A two-dimensional donor at the focus of a hard half ellipse

Let r₁ and r₂ be the distances from z = −0.5 and z = 0.5 on the axis. An electron is kept to r₁ + r₂ < 5 and z > 0, with ψ = 0 on the boundary and H = −½∇² − 1/r₂, in effective atomic units. Enclose E, the lowest level that is odd in y, in the continuum (y, z) plane.

Bounds are rounded outwards (lower ones down, upper ones up), as are the least and greatest ratios before they are added. Gaps come from the printed numbers.

Removing the wall gives E ≥ −2/9. The disc of radius 0.5 about the nucleus fits inside, so a local-energy bound in it gives E ≤ 25.22. The disc of radius 2.5 contains the cavity, so a local-energy bound in it gives E ≥ 0.3036.

With ξ, η = (r₁ ± r₂) and ψ = y f(ξ)g(η), 2r₁r₂(H − ε)ψ/ψ = α(ξ) + β(η), where
  αf = (1 − ξ²)f″ − 3ξf′ − (½εξ² + ξ)f,
  βg = (η² − 1)g″ + 3ηg′ + (½εη² − η)g.
For positive f and g that vanish at the wall, min α + min β ≥ 0 proves E ≥ ε, and max α + max β ≤ 0 proves E ≤ ε, since (H − ε)ψ/ψ then has one sign (Barta). Put ξ = 1 + 4t in f and η = 1 − t in g, with derivatives in t from now on. When a quotient's numerator and denominator are expanded in t^j(1 − t)^(n − j), it is a weighted mean of the ratios of their coefficients.

At ε = 1:
  αf = −(½t + t²)f″ − (0.75 + 3t)f′ − (1.5 + 8t + 8t²)f, and a finite α needs f″(1) = −(5/2)f′(1),
  f = (1 − t)(5 + 5t − 8t² + 2t³) = 5 − 13t² + 10t³ − 2t⁴,
  α = (−7.5 − 15t + 16t² − 27t³ + 48t⁴ − 16t⁵)/(5 + 5t − 8t² + 2t³),
  with ratios −7.5/5 ≈ −1.500, −52.5/30 ≈ −1.750, −119/62 ≈ −1.919, −144/58 ≈ −2.483, −55.5/25 ≈ −2.220, −1.5/4 ≈ −0.375.
  βg = −(2t − t²)g″ − (3 − 3t)g′ − (0.5 − ½t²)g, and a finite β needs g″(1) = 0,
  g = (1 − t),
  β = 2.5 + ½t²,
  with ratios 2.5/1 ≈ 2.500, 5/2 ≈ 2.500, 3/1 ≈ 3.000.
Since −2.49 + 2.50 > 0, E ≥ 1.

At ε = 1.4:
  αf = −(½t + t²)f″ − (0.75 + 3t)f′ − (1.7 + 9.6t + 11.2t²)f,
  f = (1 − t)(3 + 9t − 8t² − 2t³ + 2t⁴) = 3 + 6t − 17t² + 6t³ + 4t⁴ − 2t⁵,
  α = (−9.6 − 24.1t + 18.1t² − 22.1t³ + 35.4t⁴ + 3.2t⁵ − 22.4t⁶)/(3 + 9t − 8t² − 2t³ + 2t⁴),
  with ratios −9.6/3 ≈ −3.2000, −81.7/27 ≈ −3.0259, −246.4/82 ≈ −3.0049, −382.7/116 ≈ −3.2991, −307.3/83 ≈ −3.7024, −98/29 ≈ −3.3793, −21.5/4 ≈ −5.3750.
  βg = −(2t − t²)g″ − (3 − 3t)g′ − (0.3 + 0.4t − 0.7t²)g,
  g = (1 − t),
  β = 2.7 − 0.4t + 0.7t²,
  with ratios 2.7/1 ≈ 2.7000, 5/2 ≈ 2.5000, 3/1 ≈ 3.0000.
Since −3.004 + 3.000 < 0, E ≤ 1.4.

Polynomials fitted to flatten α and β do better, and are checked exactly. Numerical solutions guide the fits and each ε. The ranges are taken at ε ≈ E, and gaps are relative to the rise 1.44 above the free level. Degree 2 gave no enclosure.
degree | range of α | range of β | lower | upper | relative gap | seconds
3 | 3.1 | 0.25 | 0.8 | 2.3 | 1.0 | 0.2
4 | 0.45 | 0.066 | 1.12 | 1.33 | 0.15 | 0.2
6 | 0.016 | 0.0027 | 1.2152 | 1.2211 | 0.0041 | 0.1
8 | 4.8e-4 | 1.1e-4 | 1.21803 | 1.21822 | 1.3e-4 | 0.2
11 | 1.5e-5 | 8.3e-7 | 1.2181226 | 1.2181275 | 3.4e-6 | 0.2
15 | 1.0e-7 | 1.1e-9 | 1.218125005 | 1.218125039 | 2.4e-8 | 0.3
α and β approach the separation constants −2.625 and 2.625 (uncertified).

Scaling the wall and both foci together:
focus's z | lower | upper
0.35 | 3.07842 | 3.07843
0.45 | 1.62462 | 1.62463
0.5 | 1.21812 | 1.21813
0.7 | 0.41576 | 0.41577